Ground state of 26 particles with the logarithmic repulsion −ln r on an open cylinder

26 identical classical particles lie on the cylinder ρ = 1, 0 ≤ z ≤ 2 (ρ is the distance from the z axis). Each of the 325 pairs adds v = −ln r, with r the straight-line distance. Enclose the lowest energy E₀ over all configurations.

Bounds, including the cost of any other n, are rounded outwards (lower ones down, upper ones up). Gaps come from the printed bounds.

The tangent in r² at r = 2.04 gives v ≥ −0.21295 − 0.12015r² (rounded outwards). All points lie in a ball of squared radius 2, so Σ_pairs r² ≤ 1352, and E₀ ≥ −231.7. A regular 26-gon at ρ = 1 has the distances 0.241, 0.479, 0.709, 0.929, 1.136, 1.326, 1.497, 1.646, 1.771, 1.87, 1.942, 1.985, 2. Unrounded, they give v = 1.42, 0.737, 0.344, 0.0732, −0.128, −0.282, −0.403, −0.498, −0.571, −0.626, −0.664, −0.686, −0.693, so E₀ ≤ −42.

The best of 600 numerical descents (point group D13d), with its particles grouped by place on the meridian, and with distances and energies from the unrounded positions:
particles | ρ | z | azimuths φ (°) | nearest r | Σv within
13 | 1 | 0 | 0 28 55 83 111 138 166 194 222 249 277 305 332 | 0.479 | −16.67217
13 | 1 | 2 | 14 42 69 97 125 152 180 208 235 263 291 318 346 | 0.479 | −16.67217
Pairs between rows add −148.95214. The total, verified and rounded up, gives E₀ ≤ −182.2964.

Let K(x, x′) = Σ_m K_m(s, s′) cos m(φ − φ′), s being the place on the meridian. If each K_m is a positive semidefinite form in a few functions of s, then Σ_ij K, with i = j included, is a sum of squares. Subtracting it and sharing the one-body terms among the pairs gives E₀ ≥ 325 min [v − 2K(x, x′) + W(x) + W(x′)] with W = −K(x, x)/25. With functions adapted to the trial configuration above, a semidefinite program picks K at sampled positions, and the minimum is then bounded rigorously on small cells that cover all positions. Its dual, the relaxed optimum, is a pair distribution that no configuration need have. The table gives its (uncertified) particle count and mean z in zones cut midway between the rows above. Gaps are relative to 26a|v′(a)| = 26.0, with a = 0.479 the median nearest distance.
functions for m = 0, 1, … | relaxed optimum | lower bound | gap | seconds
4 3 2 1 | 13 at 0.01, 13 at 1.99 | −195.2 | 50% | 5.9
5 4 3 3 2 | 13 at ≈0, 13 at 2 | −186.11 | 15% | 6.8
6 5 5 5 4 4 3 1 | 13 at ≈0, 13 at 2 | −183.44 | 4.4% | 6.8
9 7 7 7 7 6 6 5 4 3 2 | 13 at ≈0, 13 at 2 | −182.3226 | 0.10% | 9.7
11 10 9 9 9 9 8 8 7 6 5 4 3 | 13 at ≈0, 13 at 2 | −182.3003 | 0.015% | 23

A harmonic costs nothing on a thin ring where its own sum vanishes. On the trial's first row of 13, the unrounded angles give Σ_ij cos m(φ − φ′) = 0 for m = 1 to 12. Most of the best kernel's gap of 0.0039 is lost in passing from sampled positions to whole cells.

The number n of particles with z < 1 is 13 in the trial and 13 in the best kernel's relaxed optimum. Once n is fixed, pairs with two, one or no particles there can have separate minima. For n = 13 a new kernel gives 78 × (−0.5576909) + 169 × (−0.5639014) + 78 × (−0.5576908) ≥ −182.2992. One more kernel is made for n = 0 to 12 together and one for n = 14 to 26 together (40 s in all), and each n takes the best bound from any kernel, the earlier ones included:
n | E, at least
0 to 10 | −178.4345
11 | −179.8741
12 | −181.4565
13 | −182.2992
14 | −181.5325
15 | −179.9422
16 to 26 | −178.4835
Every ground state thus has n = 13, and any other n costs at least 0.76 more. In all, −182.2992 ≤ E₀ ≤ −182.2964, a gap of 0.011% against the tangent's 190%.